The valence population of C in quartet AlC from energy bounds alone

AlC has a bond of 1.97 Å, with z pointing from Al to C. Ĥ is the Coulomb Hamiltonian of 7 electrons (12 more are frozen) in 8 orbitals: 5σ² 6σ² 7σ¹ 2π² of Hartree–Fock (ROHF) in cc-pVTZ, and the 3 virtual combinations closest to the STO-3G space. Its rounded integrals define a finite-basis problem, not the continuum one. Energies are in mEh, with totals counted from E(ROHF) = −279.664 Eh. The spin-averaged Fock levels are 5σ −730 (79% on C), 6σ −353 (92% on Al), 7σ −151 (87% on C), 2π −123 (92% on C), 3π 278 (92% on Al) and 8σ 539 (73% on Al). Percentages are uncertified weights of orbitals on atoms and, below, of vectors in excitations i → a of the ROHF determinant (only the largest are listed).

ψ is the lowest of 352 ⁴A₂ states (in C₂v), and A is the valence population of C, the number of electrons in its atomic orbitals. Operators are projected on these states. Atomic orbitals are the valence STO-3G functions, projected on the active orbitals and Löwdin-orthogonalized. Enclose ⟨A⟩ in ψ from the concavity of the lowest energy of Ĥ + λA, using a sharp floor under the second level and these trial states, found anew at each λ in fixed orbitals: configuration interaction truncated by excitation rank. Bounds are rounded outwards. Widths are taken from the printed bounds; other table entries, intermediate steps and diagnostics use unrounded values.

As exceptions, the worked example's bounds on ⟨A⟩, its δ, each λ* and ratios quoted in the text come from the printed numbers. The Ritz bound U is rounded up, and Temple's L down.

Shell by shell, ROHF gives 2×0.7889 (5σ) + 2×0.0762 (6σ) + 0.8680 (7σ) + 2×0.9231 (2π) ≈ 4.444. A's spectrum lies between A₋ = 1 and A₊ = 6. With ψ as a trial state, the lowest ⁴A₂ level of Ĥ + λ(A − 4.44) obeys E₀(λ) ≤ E₀(0) + λ(⟨A⟩ − 4.44). So ⟨A⟩ is enclosed by a Ritz bound U ≥ E₀(0) and Temple's L = E − σ²/(β − E) ≤ E₀(±λ), where E and σ are a trial state's mean energy and spread. β is the second level (at λ = 0, 69% 6σ → 7σ) rounded down, and is proved by an untimed Cholesky factorization after lifting the lowest state. λ is in mEh.

CISDT (220 functions) has U = −32.63. At λ = 50, L = −35.692 − 24.754²/(122 + 35.692) ≈ −39.58, so ⟨A⟩ ≥ 4.44 + (−39.58 + 32.63)/50 ≈ 4.30. At λ = −100, L = −36.983 − 18.605²/(103 + 36.983) ≈ −39.46, so ⟨A⟩ ≤ 4.44 + (−32.63 + 39.46)/100 ≈ 4.51.
λ | E | σ | β | L | ⟨A⟩
−500 | −210.36 | 24.5 | −86 | −215.18 | ≤ 4.81
−200 | −54.46 | 14.3 | 67 | −56.14 | ≤ 4.56
−100 | −36.98 | 18.6 | 103 | −39.46 | ≤ 4.51
−50 | −33.13 | 20.9 | 114 | −36.11 | ≤ 4.51
−20 | −32.42 | 22.2 | 119 | −35.68 | ≤ 4.60
0 | −32.64 | 23.0 | 121 | −36.09 | –
10 | −32.96 | 23.4 | 122 | −36.49 | ≥ 4.05
20 | −33.42 | 23.8 | 122 | −37.06 | ≥ 4.21
50 | −35.69 | 24.8 | 122 | −39.58 | ≥ 4.30
100 | −42.53 | 26.1 | 118 | −46.77 | ≥ 4.29
200 | −68.58 | 27.3 | 94 | −73.18 | ≥ 4.23

Summed over excited states, the uncertified curvature −E₀″(0) is χ = 2×0.222²/350 (50% 2π → 3π) + 2×0.275²/517 (39% 7σ → 8σ) + 2×0.181²/778 (25% 5σ → 8σ) + 2×0.251²/879 (32% 5σ → 8σ) + … ≈ 0.00142. If the uncertainty δ = U − L(0) = 3.46 and χ stayed constant, ±λ would give a width of 2δ/λ + χλ, which is least, 0.20, at λ* = √(6.92/0.00142) ≈ 70. Of the actual 0.21, rounding aside, about 50% comes from curvature, 46% from the errors of L and the rest from the error of U.

For each trial space, trying round λ in a range set by λ*, the excitation gap and A's spread, and with the width in units of 0.0303, the distance from ROHF's 4.4444 to the uncertified true 4.4141:
trial | dimension | ms each | δ | λ* | best λ tried | lower | upper | width
ROHF | 1 | <0.1 | 250 | 590 | 200, −100 | 1.7 | A₊ | 140
CIS | 14 | 0.2 | 230 | 570 | ±500 | 3.5 | 5.6 | 69
CISD | 83 | 0.3 | 12 | 130 | ±100 | 4.22 | 4.65 | 14
CISDT | 220 | 2 | 3.5 | 70 | 50, −100 | 4.30 | 4.51 | 6.9
CISDTQ | 330 | 4 | 0.067 | 9.7 | ±10 | 4.400 | 4.429 | 0.96

From CISDT to CISDTQ, δ shrinks 52-fold and the width 7.2-fold. The ROHF value, 4.4444, is first excluded by CISDTQ, and that proves that correlation in this space lowers ⟨A⟩ by 0.015 to 0.045. The net charge on C, 4 − ⟨A⟩, lies in [−0.429, −0.400]. Of the uncertified shift, −0.0303, changes of occupation (chiefly 5σ −0.014, 6σ −0.054, 7σ +0.012, 3π +0.051 and 8σ +0.014) supply −0.0055. The other −0.0248 is off-diagonal, A_pq times the density matrix, with its largest terms from 2π–3π (4×0.266×(−0.0327) ≈ −0.035), 6σ–7σ (2×0.160×0.0758 ≈ 0.024) and 5σ–8σ (2×0.338×(−0.0151) ≈ −0.010).

Varying Al–C, with new orbitals but λ kept near its best value above, CISDTQ gives:
Al–C | ROHF value | β − U | δ | λ | lower | upper
1.70 Å | 4.34 | 136 | 0.056 | ±10 | 4.311 | 4.339
1.97 Å | 4.444 | 154 | 0.067 | ±10 | 4.400 | 4.429
2.30 Å | 4.555 | 175 | 0.058 | ±10 | 4.500 | 4.527
2.70 Å | 4.632 | 192 | 0.032 | ±5 | 4.578 | 4.600
3.20 Å | 4.466 | 168 | 0.0095 | ±5 | 4.442 | 4.458

So ⟨A⟩ is higher at 2.70 Å than at any other value shown.